Counting the vibrational levels of ⁴⁰Ca–⁴He

Let ρ = r/(6 Å) > 0 be the scaled separation in ⁴⁰Ca–⁴He, and u = 1/ρ. Without rotation, in cm⁻¹,

H = −B d²/dρ² + V, B = 0.1287, V = −1.69u⁶ − 9.32u⁸ + 5.6u¹⁰ + 2.5u¹².

B belongs to the reduced mass 3.638 daltons. V was fitted to counterpoise-corrected CCSD(T) energies in a diffuse triple-zeta basis from 5.5 to 10.5 Å (rms error 0.7% of the depth), so its coefficients are not the true long-range constants. The rounded numbers define H, whose continuum starts at 0.

Bound the number N of negative eigenvalues, and the scattering length of this model. All claims are about this model, not about experiment.

Bounds on the scattering length, and figures marked "at least" or "at most", are rounded outwards (lower ones down, upper ones up).

The substitution ψ(ρ) = ρφ(u) turns ⟨H⟩/B into ∫(φ′² + qφ²)du, where bound states have φ(0) = 0, and

q = V/(Bu⁴) ≈ −13.13u² − 72.42u⁴ + 43.51u⁶ + 19.43u⁸.

The long tail is now a finite well, since q ≥ 0 beyond u ≈ 1.10988. Bargmann's bound is the integral of u|q| over that well, about 4.981 + 22.561 − 12.524 − 5.51 = 9.508, so N ≤ 9.

The curve Au¹⁰ − Cu⁶ is solvable at zero energy, by u·exp(−√(A/B)u⁴/4) times Laguerre polynomials, and gains a level each time C/√(AB) passes 5, 13, 21, …. It lies under V for A = 4 and C = 6.964, as 5.274 − 9.32u² + 1.6u⁴ + 2.5u⁶ ≥ 0. Then C/√(AB) = 9.71, so N ≤ 1.

By Sturm's oscillation theorem, N is the number of nodes of the solution of φ″ = qφ that decays into the repulsive wall; it need not vanish at u = 0. Enclose q between staircases and integrate from a point beyond which q ≥ 0. The higher staircase, started with φ = 0, raises H and can only lose nodes. The lower one, started with φ′ = 0, can only gain them. On 6 steps of 0.19, with the phase 0.19√(−q) of each step in units of π:

u | q at most | phase | nodes so far | q at least | phase | nodes so far
1.14 to 0.95 | 11.6 | – | 0 | −26 | 0.31 | 0
0.95 to 0.76 | −21.1 | 0.28 | 0 | −26.7 | 0.31 | 1
0.76 to 0.57 | −10.2 | 0.19 | 0 | −21.2 | 0.28 | 1
0.57 to 0.38 | −3.2 | 0.11 | 0 | −10.3 | 0.19 | 1
0.38 to 0.19 | −0.5 | 0.04 | 0 | −3.3 | 0.11 | 1
0.19 to 0 | 0 | – | 1 | −0.6 | 0.05 | 1

These staircases give 1 ≤ N ≤ 1. Once the two counts agree, no level crosses zero between the staircases, and the scattering length −6φ′(0)/φ(0) Å lies between theirs. Starting from u = 1.6:

steps | N | scattering length (Å) | time
16 | 1 | [7.1, 12.6] | 30 ms
64 | 1 | [8.7, 10.0] | 100 ms
256 | 1 | [9.20, 9.50] | 10 ms

So ⁴⁰Ca–⁴He has exactly 1 vibrational level in this model. Bargmann's integral is 9.51 times that, and the solvable curve is sharp. The semiclassical count, the integer part of ∫√(−q)du/π + 3/8 = 1.364, is right. Gribakin and Flambaum's estimate of the length is 5.45942(1 − tan 0.8636253π) = 7.95 Å, which is too low by at least 1.2 Å. Some other isotopes, with 256 steps:

pair | B | semiclassical | N | scattering length (Å)
⁴⁰Ca–³He | 0.167 | 1.24 | 1 | [11.50, 11.89]
⁴²Ca–³He | 0.1664 | 1.24 | 1 | [11.46, 11.85]
⁴⁴Ca–³He | 0.1659 | 1.25 | 1 | [11.43, 11.82]

Gaps and ratios use the printed bounds unless stated. Intermediate decimals and uncertified values are each rounded from full precision.